Completing the square for a Morse-like well

(a) A particle on the line has H = −d²/dx² + V with V = (1/4)e^(−4x) − 4e^(−x) (ħ²/2m = 1). E₀ is its lowest energy. Bound E₀ from below by factorizing H, and from above by a trial state.
(b) As in (a), with V = (1/4)e^(−4x) − 6e^(−x).

Bounds are rounded outwards (lower ones down, upper ones up). Gaps, and the percentages by which bounds miss, come from the rounded numbers as printed.

(a) Put y = e^(−x) > 0, so that y′ = −y and V = y⁴/4 − 4y.

For real W(x), integrating ‖ψ′ + Wψ‖² by parts gives H = A†A + U, with A = d/dx + W and U = V + W′ − W². As A†A ≥ 0, E₀ ≥ inf U, and a number lies under U if the difference can be written with no negative term.

With W = ay², U = (1/4 − a²)y⁴ − 2ay² − 4y, and inf U is largest near a = −0.397. For W = −y²/3,
  W′ = 2y²/3 and W² = y⁴/9
  U = 5y⁴/36 + 2y²/3 − 4y
  U + 19/5 = 5y⁴/36 + 2y²/3 − 4y + 19/5 = (5/36)(y² − 9/4)² + (31/24)(y − 48/31)² + 1/9920 ≥ 0
so E₀ ≥ −19/5 = −3.8.

With W = by + a, U = y⁴/4 − b²y² − (2ab + b + 4)y − a², and inf U is largest near a = 1.68 and b = −1.38. For W = 5/3 − 4y/3,
  W′ = 4y/3 and W² = 16y²/9 − 40y/9 + 25/9
  U = y⁴/4 − 16y²/9 + 16y/9 − 25/9
  U + 73/25 = y⁴/4 − 16y²/9 + 16y/9 + 32/225 = (y − 8/5)²(y²/4 + 4y/5 + 2/75) + (26/225)(y − 4/5)² ≥ 0
so E₀ ≥ −73/25 = −2.92.

Upper bound. The mean energy of any trial state is at least E₀. Take ψ = φ = y^(13/6) e^(−2y), so that ψ′/φ = 2y − 13/6. Averaging over the normalized φ², ⟨yⁿ⁺¹⟩/⟨yⁿ⟩ = (3n + 13)/12, so ⟨y⟩ = 13/12, ⟨y²⟩ = 13/9 and ⟨y⁴⟩ = 2717/648. Then
  kinetic = ⟨4y² − 26y/3 + 169/36⟩ = 52/9 − 169/18 + 169/36 = 13/12
  potential = ⟨y⁴/4 − 4y⟩ = 2717/2592 − 13/3 = −8515/2592
and E₀ ≤ 13/12 − 8515/2592 = −5707/2592 < −2.201.

A more flexible state does better. Take ψ = (1 − y/5)φ with φ = y² e^(−3y/2), so that ψ′/φ = −3y²/10 + 21y/10 − 2. Averaging over the normalized φ², ⟨yⁿ⁺¹⟩/⟨yⁿ⟩ = (n + 4)/3, so ⟨y⟩ = 4/3, ⟨y²⟩ = 20/9, ⟨y³⟩ = 40/9, ⟨y⁴⟩ = 280/27, ⟨y⁵⟩ = 2240/81 and ⟨y⁶⟩ = 2240/27. Then
  norm = ⟨y²/25 − 2y/5 + 1⟩ = 4/45 − 8/15 + 1 = 5/9
  kinetic = ⟨9y⁴/100 − 63y³/50 + 561y²/100 − 42y/5 + 4⟩ = 14/15 − 28/5 + 187/15 − 56/5 + 4 = 3/5
  potential = ⟨y⁶/100 − y⁵/10 + y⁴/4 − 4y³/25 + 8y²/5 − 4y⟩ = 112/135 − 224/81 + 70/27 − 32/45 + 32/9 − 16/3 = −742/405
and E₀ ≤ (3/5 − 742/405)/(5/9) = −499/225 < −2.217.

So −2.920 ≤ E₀ ≤ −2.217, a gap of 31% of the binding energy. Numerically (uncertified) E₀ ≈ −2.2363. On the same scale the lower bounds −3.800 and −2.920 miss it by 70% and 31%, and the upper bounds −2.201 and −2.217 by 1.6% and 0.86%. In the numerical state, and for the last W, ⟨A†A⟩ makes up 21% of E₀ + 73/25 and ⟨U + 73/25⟩ the other 79%.

(b) Put y = e^(−x) > 0, so that y′ = −y and V = y⁴/4 − 6y.

With W = ay², U = (1/4 − a²)y⁴ − 2ay² − 6y, and inf U is largest near a = −0.302. For W = −y²/3,
  W′ = 2y²/3 and W² = y⁴/9
  U = 5y⁴/36 + 2y²/3 − 6y
  U + 29/4 = 5y⁴/36 + 2y²/3 − 6y + 29/4 = (y − 2)²(5y²/36 + 5y/9 + 1/9) + (20/9)(y − 7/4)² ≥ 0
so E₀ ≥ −29/4 = −7.25.

With W = by² + a, U = (1/4 − b²)y⁴ − (2ab + 2b)y² − 6y − a², and inf U is largest near a = 1.06 and b = −0.500. For W = 1 − y²/2,
  W′ = y² and W² = y⁴/4 − y² + 1
  U = 2y² − 6y − 1
  U + 11/2 = 2y² − 6y + 9/2 = 2(y − 3/2)² ≥ 0
so E₀ ≥ −11/2 = −5.5.

Upper bound. Take ψ = φ = y³ e^(−9y/4), so that ψ′/φ = 9y/4 − 3. Averaging over the normalized φ², ⟨yⁿ⁺¹⟩/⟨yⁿ⟩ = 2(n + 6)/9, so ⟨y⟩ = 4/3, ⟨y²⟩ = 56/27 and ⟨y⁴⟩ = 1792/243. Then
  kinetic = ⟨81y²/16 − 27y/2 + 9⟩ = 21/2 − 18 + 9 = 3/2
  potential = ⟨y⁴/4 − 6y⟩ = 448/243 − 8 = −1496/243
and E₀ ≤ 3/2 − 1496/243 = −2263/486 < −4.656.

A more flexible state does better. Take ψ = (1 − 5y/24)φ with φ = y^(8/3) e^(−5y/3), so that ψ′/φ = −25y²/72 + 175y/72 − 8/3. Averaging over the normalized φ², ⟨yⁿ⁺¹⟩/⟨yⁿ⟩ = (3n + 16)/10, so ⟨y⟩ = 8/5, ⟨y²⟩ = 76/25, ⟨y³⟩ = 836/125, ⟨y⁴⟩ = 418/25, ⟨y⁵⟩ = 5852/125 and ⟨y⁶⟩ = 90706/625. Then
  norm = ⟨25y²/576 − 5y/12 + 1⟩ = 19/144 − 2/3 + 1 = 67/144
  kinetic = ⟨625y⁴/5184 − 4375y³/2592 + 40225y²/5184 − 350y/27 + 64/9⟩ = 5225/2592 − 7315/648 + 30571/1296 − 560/27 + 64/9 = 593/864
  potential = ⟨25y⁶/2304 − 5y⁵/48 + y⁴/4 − 25y³/96 + 5y²/2 − 6y⟩ = 45353/28800 − 1463/300 + 209/50 − 209/120 + 38/5 − 48/5 = −82471/28800
and E₀ ≤ (593/864 − 82471/28800)/(67/144) < −4.679.

So −5.500 ≤ E₀ ≤ −4.679, a gap of 24% of the zero-point energy (3.48). Numerically (uncertified) E₀ ≈ −4.7014. On the same scale the lower bounds −7.250 and −5.500 miss it by 73% and 23%, and the upper bounds −4.656 and −4.679 by 1.3% and 0.64%. In the numerical state, and for the last W, ⟨A†A⟩ makes up 14% of E₀ + 11/2 and ⟨U + 11/2⟩ the other 86%.